Second-order bounds on the quadrupole moment Θ_xx of HAsO

HAsO lies in the yz plane, with z pointing from As to O and H on the +y side. It has As–H = 1.58 Å, As–O = 1.64 Å and ∠HAsO = 103°. Ĥ is the Coulomb Hamiltonian of 12 electrons (30 more are frozen) in 9 orbitals: 12a′² 13a′² 14a′² 15a′² 5a″² 16a′² of Hartree–Fock (RHF) in cc-pVDZ, and the 3 virtual combinations closest to the STO-3G space. Its rounded integrals define a finite-basis problem, not the continuum one. Energies are in Eh, with totals counted from E(RHF) = −2309.548 Eh. The Fock levels are 12a′ −1.277 (78% on O), 13a′ −0.768 (62% on As), 14a′ −0.557 (54% on O), 15a′ −0.504 (71% on O), 5a″ −0.455 (69% on O), 16a′ −0.390 (43% on As), 6a″ 0.080 (69% on As), 17a′ 0.327 (57% on As) and 18a′ 0.412 (62% on As). Percentages are uncertified weights of orbitals on atoms and, below, of vectors in excitations i → a of the RHF determinant (only the largest are listed).

ψ is the lowest of 1316 ¹A′ states (in Cs), and A is the quadrupole moment Θ_xx, ½Σq(3x² − r²) over all charges q, about the centre of nuclear charge (in ea₀²). Operators are projected on these states. Enclose ⟨A⟩ in ψ with a width quadratic in the error of the trial states φ: configuration interaction truncated by excitation rank. A sharp floor under the second level may be used. Bounds are rounded outwards. Widths are taken from the printed bounds; other table entries, intermediate steps and diagnostics use unrounded values.

As exceptions, shares of the width and ratios quoted in the text come from the printed numbers. The bound s on the sine of φ's angle to ψ is rounded up.

The one-electron matrix of A has the rounded eigenvalues −2.12, −0.48, 1.03, 1.47, 2.05, 2.31, 3.52, 5.03, 5.31, and the nuclei and frozen electrons add −24.77. Filling the unrounded ones from either end with 6 pairs gives A₋ = −16.3 ≤ A ≤ A₊ = 14.7. The second ¹A′ level (70% 5a″ → 6a″), rounded down, is β = 0.184. A verified Cholesky factorization of Ĥ − β plus a rank-one term proves that only ψ lies below it (this step needs the whole matrix, and is not timed below). Let E and a be the means in φ, r = (Ĥ − E)φ, σ = ‖r‖ and f = (A − a)φ. By Temple and Eckart, the sine of φ's angle to ψ is at most s = σ/√(σ² + (β − E)²).

For x ⊥ φ, subtracting [Ĥ, |x⟩⟨φ| − |φ⟩⟨x|] from A leaves ⟨A⟩ unchanged since ψ is an eigenstate (the hypervirial theorem). In φ, the mean becomes a′ = a − 2⟨r, x⟩ and the spread ρ = ‖f − Kx‖, where K is Ĥ − E projected off φ. Splitting ψ along and across φ then puts ⟨A⟩ between a′ ∓ 2sρ + s²(A∓ − a′ ∓ 2σ‖x‖), and solving Kx ≈ f removes the term linear in s.

CISDTQ has E = −0.1028 and σ = 0.03084, so s = 0.03084/√(0.03084² + 0.2868²) ≈ 0.107. It has a = 3.034, ‖f‖ = 4.035 and ⟨r, f⟩ = −0.00197. On f, K has mean 0.67549 and root mean square 0.72427, so the best multiple is x = (0.67549/0.72427²) f = 1.29 f, with ρ = 4.035×√(1 − (0.67549/0.72427)²) ≈ 1.46. With x minimizing ρ among m vectors f, Kf, …:
m | ms | ρ | ‖x‖ | a′ | 2sρ | lower | upper
0 | – | 4.03 | 0 | 3.034 | 0.863 | 1.9 | 4.1
1 | 4 | 1.46 | 5.20 | 3.039 | 0.311 | 2.50 | 3.49
2 | 7 | 1.06 | 5.96 | 3.033 | 0.226 | 2.58 | 3.40
4 | 12 | 0.628 | 6.91 | 3.036 | 0.134 | 2.67 | 3.31
8 | 17 | 0.111 | 7.93 | 3.036 | 0.0238 | 2.78 | 3.20
16 | 25 | 0.00246 | 7.99 | 3.036 | 0.000526 | 2.80 | 3.18
32 | 39 | 2.84×10⁻⁶ | 7.99 | 3.036 | 6.07×10⁻⁷ | 2.80 | 3.18

At m = 8 the bounds are 3.036 − 0.0238 − 0.0114×(19.34 + 0.49) and 3.036 + 0.0238 + 0.0114×(11.66 + 0.49). The two terms in ρ are then 11% of the width, against 78% at m = 0. The last x is 59% 5a″ → 6a″, 14% 16a′ → 17a′ and 7.9% 13a′ → 18a′, and its largest contributions to a′ − a are 0.00075 (14a′ 15a′² 5a″² → 6a″² 17a′ 18a′²), 0.00061 (14a′² 15a′ 5a″² → 6a″² 17a′² 18a′) and 0.00057 (12a′ 14a′ 15a′ 5a″² → 6a″² 17a′ 18a′²).

Diagonalization gives 3.036, from which these errors are counted. Each row uses the first m within 15% of its best width, and the last column divides its width by 0.505, the distance from RHF's 3.541 to the uncertified true 3.036 (A₋ or A₊ marks a bound no better than that):
φ | dimension | σ | s | error of a | of the last a′ | width at m = 0 | m used | lower | upper | relative width
RHF | 1 | 0.367 | 0.894 | 0.51 | −0.34 | 31 | 0 | A₋ | A₊ | 61
CISD | 106 | 0.137 | 0.441 | −0.051 | 0.0093 | 14 | 8 | −1.3 | 5.9 | 14
CISDT | 396 | 0.0963 | 0.323 | 0.061 | 0.0014 | 8.6 | 8 | 0.7 | 4.5 | 7.5
CISDTQ | 891 | 0.0308 | 0.107 | −0.0018 | 0.00028 | 2.2 | 8 | 2.78 | 3.20 | 0.83
CISDTQ5 | 1216 | 0.0112 | 0.0391 | 0.00091 | 3.1×10⁻⁵ | 0.68 | 16 | 3.006 | 3.055 | 0.097

For RHF the commutator gains less than 15%. From CISD to CISDTQ5, s falls 11-fold, the plain width 21-fold and the corrected one 150-fold. The RHF value, 3.54104, is first excluded by CISDTQ, and CISDTQ5 proves that correlation in this space lowers ⟨A⟩ by 0.486 to 0.536 ea₀². ⟨A⟩ is positive, as CISDT is the first to prove. Of the uncertified shift, −0.505, changes of occupation (chiefly 5a″ −0.099, 16a′ −0.030, 6a″ +0.107, 17a′ +0.040 and 18a′ +0.042) supply −0.194. The other −0.311 is off-diagonal, A_pq times the density matrix, with its largest terms from 5a″–6a″ (2×2.15×(−0.0736) ≈ −0.32), 13a′–18a′ (2×1.67×(−0.0179) ≈ −0.060) and 14a′–17a′ (2×1.47×(−0.0193) ≈ −0.057).

Changing ∠HAsO from 103°, with new orbitals, CISDTQ5 gives:
∠HAsO | RHF | range | s | m | ρ | a′ | lower | upper
90° | 3.32 | [−15.8, 14.3] | 0.041 | 16 | 0.0020 | 2.862 | 2.831 | 2.882
120° | 3.78 | [−16.9, 15.2] | 0.041 | 16 | 0.0033 | 3.223 | 3.189 | 3.244
140° | 3.98 | [−17.5, 15.7] | 0.049 | 16 | 0.0060 | 3.369 | 3.318 | 3.399
160° | 4.06 | [−17.8, 16.1] | 0.088 | 16 | 0.028 | 3.43 | 3.25 | 3.54

So ⟨A⟩ rises at each step up to 140°.